Ising model on the simple cubic lattice, with J₁, J₃, W and h

The infinite simple cubic lattice consists of the integer points (x, y, z), with metric R² = x² + y² + z². Each site has a spin σ = ±1, and H = Σ J σᵢσⱼ + Σ W σᵢσⱼσₖ − Σ h σᵢ, counting each pair once, with couplings labelled by symmetry class. W acts on every image of the straight row (0,0,0), (1,0,0), (2,0,0) (3 per site).

class | R² | example | pairs per site
1 | 1 | (0,0,0) to (1,0,0) | 3
3 | 3 | (0,0,0) to (1,1,1) | 4

Bound the ground-state energy per site, E₀, for (J₁, J₃, W, h) = (−5, 5, 1, 10), (3, −1, −1, 9), (5, −4, 1, 2), (−5, 5, 2, 36) and (4, −1, −1, 1).

With spatial averages M = ⟨σ⟩, C = ⟨σᵢσⱼ⟩ and T = ⟨σᵢσⱼσₖ⟩, the energy per site is E = 3J₁C₁ + 4J₃C₃ + 3WT − hM. An inequality that holds in every state of a small cluster can be averaged over all the cluster's symmetry images. That makes it a linear constraint on these moments in any configuration, periodic or not. Below, a, b, c, … are the values on a cluster's sites, in order, and brackets give the classes of their pairs. Each step adds a constraint that the last optimum violates, and minimizes E again. The steps were picked from a wider search, with the final certificate known.

For (−5, 5, 1, 10), E = −10M − 15C₁ + 20C₃ + 3T. Term by term, E ≥ −48 at the moments (M, C₁, C₃, T) = (1, 1, −1, −1).
On the pair a (0,0,0), b (1,1,1) [in class 3], L₁ = ⟨(1−a)(1−b)⟩ = 1 − 2M + C₃ ≥ 0. It was −2 at the last optimum; now linear programming gives E ≥ −38 at (0, 1, −1, −1).
On the straight row a (0,0,0), b (1,0,0), c (2,0,0), add these lines, whose means follow the arrows:
  −(a + c) → −2M
  −(ab + bc) → −2C₁
  2abc → 2T
Over 2³ states the least sum is −2, so L₂ = 1 − M − C₁ + T ≥ 0. It was −1; now E ≥ −35 at (0, 1, −1, 0).
On the tetrahedron a (1,1,0), b (1,0,0), c (0,0,0), d (0,0,1) [ab, bc, cd in class 1; da in 3], one of a = b, b = c, c = d, d ≠ a must fail. Their failure rates obey 3(1 − C₁)/2 + (1 + C₃)/2 ≥ 1, or L₃ = 2 − 3C₁ + C₃ ≥ 0. It was −2; now E ≥ −27 at (0, 1/3, −1, −2/3).
On a (−1,0,0), b (0,0,0), c (1,0,0), d (0,1,1), add:
  −b → −M
  ad + cd → 2C₃
  abc → T
Over 2⁴ states the least sum is −2, so L₄ = 2 − M + 2C₃ + T ≥ 0. It was −2/3; now E ≥ −25 at (0, 1/3, −1, 0).
The certificate is E + 25 = (7/2)L₁ + 5L₃ + 3L₄ + (11/2)(1 + C₃), in which no term is negative. From above, a search of periodic cells suggests σ = −1 only where z ≡ 0 mod 2 (2-site cell). Per cell 2 of 6 and 8 of 8 pairs are antiparallel, which matches the optimum, so E₀ = −25.
Relative to the ordering energy (a uniformly random configuration’s energy minus this one’s), 25, the gap went 92%, 52%, 40%, 8.0%, 0, and dropping one constraint reopens it to 28% (L₁), 40% (L₃) or 8.0% (L₄). For general couplings the multipliers are (h − 3W)/2 on L₁, −J₁ on L₃, 3W on L₄ and (2J₁ + 8J₃ − 9W − h)/2 on (1 + C₃). Varying h alone, the proof holds for 3 ≤ h ≤ 21.

For (3, −1, −1, 9), E = −9M + 9C₁ − 4C₃ − 3T. With L₁ to L₄, E ≥ −25 at (1, −1, 1, 1).
On (0,0,0), (1,0,0) [in class 1], L₅ = ⟨(1−a)(1−b)⟩ = 1 − 2M + C₁ ≥ 0. It was −2; now E ≥ −16 at (0, −1, 1, 1).
On the sites of L₂, add:
  −(a + c) → −2M
  ab + bc → 2C₁
  −2abc → −2T
Over 2³ states the least sum is −2, so L₆ = 1 − M + C₁ − T ≥ 0. It was −1; now E ≥ −13 at (0, −1, 1, 0).
On the tetrahedron a (1,1,0), b (0,0,1), c (0,0,0), d (1,0,0) [bc, cd, da in 1; ab in 3], one of a = b, b ≠ c, c ≠ d, d ≠ a must fail. Their failure rates obey (1 − C₃)/2 + 3(1 + C₁)/2 ≥ 1, or L₇ = 2 + 3C₁ − C₃ ≥ 0. It was −2; now E ≥ −11 at (1/3, −1/3, 1, 1/3).
On a (0,0,0), b (1,0,0), c (0,1,0), d (0,0,1), e (1,1,1) [ab, ac, ad in 1; bc, bd, be, cd, ce, de in a further class 2, with R² = 2; ae in 3], ⟨(2a+b+c+d−e−1)²⟩ = 9 − 8M + 12C₁ − 4C₃ ≥ 1, as the sum is odd, so L₈ = 2 − 2M + 3C₁ − C₃ ≥ 0. It was −2/3; now E ≥ −10 at (1/2, 0, 1, 1/2).
The certificate is E + 10 = (3/2)L₅ + 3L₆ + (3/2)L₈ + (5/2)(1 − C₃). Take σ = −1 only at (0,0,0), with periods (1,1,1), (1,−1,1), (−1,1,1) (4-site cell). Per cell 6 of 12 and 0 of 16 pairs are antiparallel, which matches the optimum, so E₀ = −10.
Relative to the ordering energy, 10, the gap went 150%, 60%, 30%, 10%, 0, and dropping one constraint reopens it to 10% (L₅), 15% (L₆) or 10% (L₈). As C₁ = −(1/2)L₅ + (1/2)L₈ − (1/2)(1 − C₃), any configuration within ε of E₀ has −(1/3)ε ≤ C₁ ≤ (1/3)ε.

For (5, −4, 1, 2), E = −2M + 15C₁ − 16C₃ + 3T. With L₁ to L₈, E ≥ −24 at (0, −1/3, 1, −1).
On the sites of L₂, add:
  a + c → 2M
  ab + bc → 2C₁
  2abc → 2T
Over 2³ states the least sum is −2, so L₉ = 1 + M + C₁ + T ≥ 0. It was −1/3; now E ≥ −23 at (0, −1/3, 1, −2/3).
On the sites of L₄, add:
  −b → −M
  −(ad + cd) → −2C₃
  abc → T
Over 2⁴ states the least sum is −2, so L₁₀ = 2 − M − 2C₃ + T ≥ 0. It was −2/3; now E ≥ −64/3 at (−1/3, −1/3, 1, −1/3).
On the sites of L₈, ⟨(2a+b+c+d−e+1)²⟩ = 9 + 8M + 12C₁ − 4C₃ ≥ 1, so L₁₁ = 2 + 2M + 3C₁ − C₃ ≥ 0. It was −2/3; now E ≥ −21 at (0, −1/3, 1, 0).
The certificate is E + 21 = (9/2)L₇ + 3L₁₀ + (1/2)L₁₁ + 5(1 − C₃). Take σ = −1 only where y + z ≡ 0 mod 2 (2-site cell). Per cell 4 of 6 and 0 of 8 pairs are antiparallel, which matches the optimum, so E₀ = −21.
Relative to the ordering energy, 21, the gap went 14%, 9.5%, 1.6%, 0, and dropping one constraint reopens it to 9.5% (L₁₀) or 1.6% (L₁₁). Dropping just L₇ costs nothing. The simpler choice of σ = −1 everywhere has moments (−1, 1, 1, −1), so the certificate's nonzero terms are L₇ = 4 and L₁₁ = 2, and it lies (9/2)·4 + (1/2)·2 = 19 above the lower bound.

For (−5, 5, 2, 36), E = −36M − 15C₁ + 20C₃ + 6T. With L₁ to L₁₁, E ≥ −199/7 at (1/7, 3/7, −5/7, −3/7).
On a (−1,0,0), b (0,0,0), c (1,0,0), d (0,−1,1), e (0,1,1), add:
  −(a + c + d + e) − 2b → −6M
  ad + ae + cd + ce → 4C₃
  de − ac → 0, in a further class 4, with R² = 4
  2abc → 2T
Over 2⁵ states the least sum is −4, so L₁₂ = 2 − 3M + 2C₃ + T ≥ 0. It was −2/7; now E ≥ −28 at (1/4, 1/2, −1/2, −1/4).
On a (1,0,−1), b (0,−1,0), c (−1,0,0), d (0,0,0), e (1,0,0), f (0,1,0), g (1,0,1), k (0,1,1), add:
  −(e + f + g) − 2(a + b + c + d + k) → −13M
  −(ae + eg + fk) → −3C₁
  2(ck + ek) + ab + af + bg + fg → 8C₃
  ad + bc + dk − ef − 2gk → 0, in class 2
  ac − cg → 0, in a further class 5, with R² = 5
  aeg + bdf + cde → 3T
Over 2⁸ states the least sum is −9, so L₁₃ = 9 − 13M − 3C₁ + 8C₃ + 3T ≥ 0. It was −1/2; now E ≥ −83/3 at (1/3, 5/9, −1/3, −1/9).
The certificate is E + 83/3 = (35/3)L₁ + 4L₂ + 3L₃ + (2/3)L₁₃. Take σ = −1 only where z ≡ 0 mod 3 (3-site cell). Per cell 2 of 9 and 8 of 12 pairs are antiparallel, which matches the optimum, so E₀ = −83/3.
Relative to the ordering energy, 83/3, the gap went 2.8%, 1.2%, 0, and dropping one constraint reopens it to 18% (L₁), 12% (L₂), 14% (L₃) or 1.2% (L₁₃). For general couplings the multipliers are (4h − 5J₁ − 20J₃ − 17W)/3 on L₁, (W + h − 2J₁ − 8J₃)/2 on L₂, −J₁ − W on L₃ and (2J₁ + 8J₃ + 5W − h)/6 on L₁₃. Varying h alone, the proof holds for 28 ≤ h ≤ 40. Below 28 the structure is beaten by σ = −1 only where z ≡ 0 mod 2 (2-site cell), with moments (0, 1/3, −1, 0). Above 40 it is beaten by σ = +1 everywhere, with moments (1, 1, 1, 1).

For (4, −1, −1, 1), E = −M + 12C₁ − 4C₃ − 3T. With L₁ to L₁₃, E ≥ −10 at (0, −1/3, 1, 2/3).
On the sites of L₄, add:
  b → M
  −(ad + cd) → −2C₃
  −abc → −T
Over 2⁴ states the least sum is −2, so L₁₄ = 2 + M − 2C₃ − T ≥ 0. It was −2/3; now E ≥ −68/7 at (0, −3/7, 5/7, 4/7).
On a (−1,0,0), b (0,0,0), c (1,0,0), d (−1,1,0), e (0,1,0), f (1,1,0), g (0,0,1), k (0,1,1), add:
  5(b + e) − 2(g + k) → 6M
  8be + 7(ad + cf) + 5(ab + bc + de + ef) + 2(bg + ek + gk) → 48C₁
  −4(ak + ck + dg + fg) → −16C₃
  3(ae + bd + bf + ce) − 2(ag + bk + cg + dk + eg + fk) → 0, in class 2
  −7(abc + def) → −14T
Over 2⁸ states the least sum is −32, so L₁₅ = 16 + 3M + 24C₁ − 8C₃ − 7T ≥ 0. It was −4; now E ≥ −288/35 at (1/5, −9/35, 29/35, 19/35).
On a (0,0,0), b (1,0,0), c (2,0,0), d (0,1,0), e (1,1,0), f (2,1,0), g (0,0,1), k (1,0,1), l (2,0,1), add:
  −(d + f + g + l) − 2(a + c) → −8M
  4(ad + ag + be + bk + cf + cl) + 2(ab + bc + de + ef + gk + kl) → 36C₁
  −3(dk + eg + el + fk) → −12C₃
  −2(def + gkl) − 4abc → −8T
Over 2⁹ states the least sum is −24, so L₁₆ = 6 − 2M + 9C₁ − 3C₃ − 2T ≥ 0. It was −2/7; now E ≥ −8 at (1/8, −1/4, 3/4, 5/8).
The certificate is E + 8 = (1/5)L₁₅ + (4/5)L₁₆. Take σ = −1 only where y + z ≡ 0 mod 2 (2-site cell). Per cell 4 of 6 and 0 of 8 pairs are antiparallel, and the moments are (0, −1/3, 1, 0), so E₀ = −8.
Relative to the ordering energy, 8, the gap went 25%, 21%, 2.9%, 0, and dropping one constraint reopens it to 7.9% (L₁₅) or 2.9% (L₁₆). The simpler choice of σ = +1 everywhere has moments (1, 1, 1, 1), so the certificate's nonzero terms are L₁₅ = 28 and L₁₆ = 8, and it lies (1/5)·28 + (4/5)·8 = 12 above the lower bound.

The searches whose results were kept took 1 s.